An electron and two charges in a hard spheroid

Let r₁ and r₂ be the distances from z = −1 and z = 1 on the axis. An electron is kept to r₁ + r₂ < 6, with ψ = 0 on the boundary and H = −½∇² + 1/r₁ − 1/r₂, in effective atomic units. Enclose E, the lowest level with L_z = 0, in the 3D continuum.

Bounds are rounded outwards (lower ones down, upper ones up), as are the least and greatest ratios before they are added. Gaps come from the printed numbers.

Removing the wall and the repulsion gives E ≥ −1/2.

With ξ, η = (r₁ ± r₂)/2 and ψ = f(ξ)g(η), 2r₁r₂(H − ε)ψ/ψ = α(ξ) + β(η), where
  αf = (1 − ξ²)f″ − 2ξf′ − 2εξ²f,
  βg = (η² − 1)g″ + 2ηg′ + (2εη² − 4η)g.
For positive f and g that vanish at the wall, min α + min β ≥ 0 proves E ≥ ε, and max α + max β ≤ 0 proves E ≤ ε, since (H − ε)ψ/ψ then has one sign (Barta). Put ξ = 1 + 2t in f and η = 1 − 2t in g, with derivatives in t from now on. When a quotient's numerator and denominator are expanded in t^j(1 − t)^(n − j), it is a weighted mean of the ratios of their coefficients.

At ε = 0:
  αf = −(t + t²)f″ − (1 + 2t)f′, and a finite α needs f″(1) = −(3/2)f′(1),
  f = (1 − t)(9 − 8t + 4t² − t³) = 9 − 17t + 12t² − 5t³ + t⁴,
  α = (17 + 3t − 24t² + 20t³)/(9 − 8t + 4t² − t³),
  with ratios 17/9 ≈ 1.889, 54/19 ≈ 2.842, 33/15 ≈ 2.200, 16/4 ≈ 4.000.
  βg = −(t − t²)g″ − (1 − 2t)g′ − (4 − 8t)g,
  g = 23 − 51t + 44t² − 18t³ + 3t⁴,
  β = (−41 + 110t − 158t² + 160t³ − 96t⁴ + 24t⁵)/(23 − 51t + 44t² − 18t³ + 3t⁴),
  with ratios −41/23 ≈ −1.783, −95/64 ≈ −1.484, −128/70 ≈ −1.829, −64/38 ≈ −1.684, −15/10 ≈ −1.500, −1/1 ≈ −1.000.
Since 1.88 − 1.83 > 0, E ≥ 0.

At ε = 0.3:
  αf = −(t + t²)f″ − (1 + 2t)f′ − (0.6 + 2.4t + 2.4t²)f,
  f = (1 − t)(8 − 5t + t²) = 8 − 13t + 6t² − t³,
  α = (8.2 − 1.2t − 19.8t² + 9.6t³ − 2.4t⁴)/(8 − 5t + t²),
  with ratios 8.2/8 ≈ 1.025, 31.6/27 ≈ 1.170, 25.8/34 ≈ 0.759, −0.8/19 ≈ −0.042, −5.6/4 ≈ −1.400.
  βg = −(t − t²)g″ − (1 − 2t)g′ − (3.4 − 5.6t − 2.4t²)g,
  g = 23 − 45t + 30t² − 7t³,
  β = (−33.2 + 71.8t − 55.8t² − 0.2t³ + 32.8t⁴ − 16.8t⁵)/(23 − 45t + 30t² − 7t³),
  with ratios −33.2/23 ≈ −1.443, −94.2/70 ≈ −1.346, −100.6/80 ≈ −1.258, −68.8/43 ≈ −1.600, −13.8/11 ≈ −1.255, −1.4/1 ≈ −1.400.
Since 1.18 − 1.25 < 0, E ≤ 0.3.

Polynomials fitted to flatten α and β do better, and are checked exactly. Numerical solutions guide the fits and each ε. The ranges are taken at ε ≈ E, and gaps are relative to the rise 0.658 above the free level for charge 1. Degrees 2 and 3 gave no enclosure.
degree | range of α | range of β | lower | upper | relative gap | seconds
4 | 0.18 | 0.0063 | 0.099 | 0.181 | 0.12 | 0.2
6 | 0.0095 | 2.5e-5 | 0.1560 | 0.1592 | 0.0049 | 0.1
8 | 4.2e-4 | 2.1e-8 | 0.15782 | 0.15796 | 2.1e-4 | 0.1
11 | 3.2e-6 | 7.0e-13 | 0.1578942 | 0.1578954 | 1.8e-6 | 0.2
15 | 4.0e-9 | 4.5e-15 | 0.1578947962 | 0.1578947976 | 2.1e-9 | 0.2
α and β approach the separation constants 1.544 and −1.544 (uncertified).

Scaling the wall and both foci together:
focus's z | lower | upper
0.7 | 0.75223 | 0.75224
0.9 | 0.28985 | 0.28986
1 | 0.15789 | 0.15790
1.4 | −0.11053 | −0.11052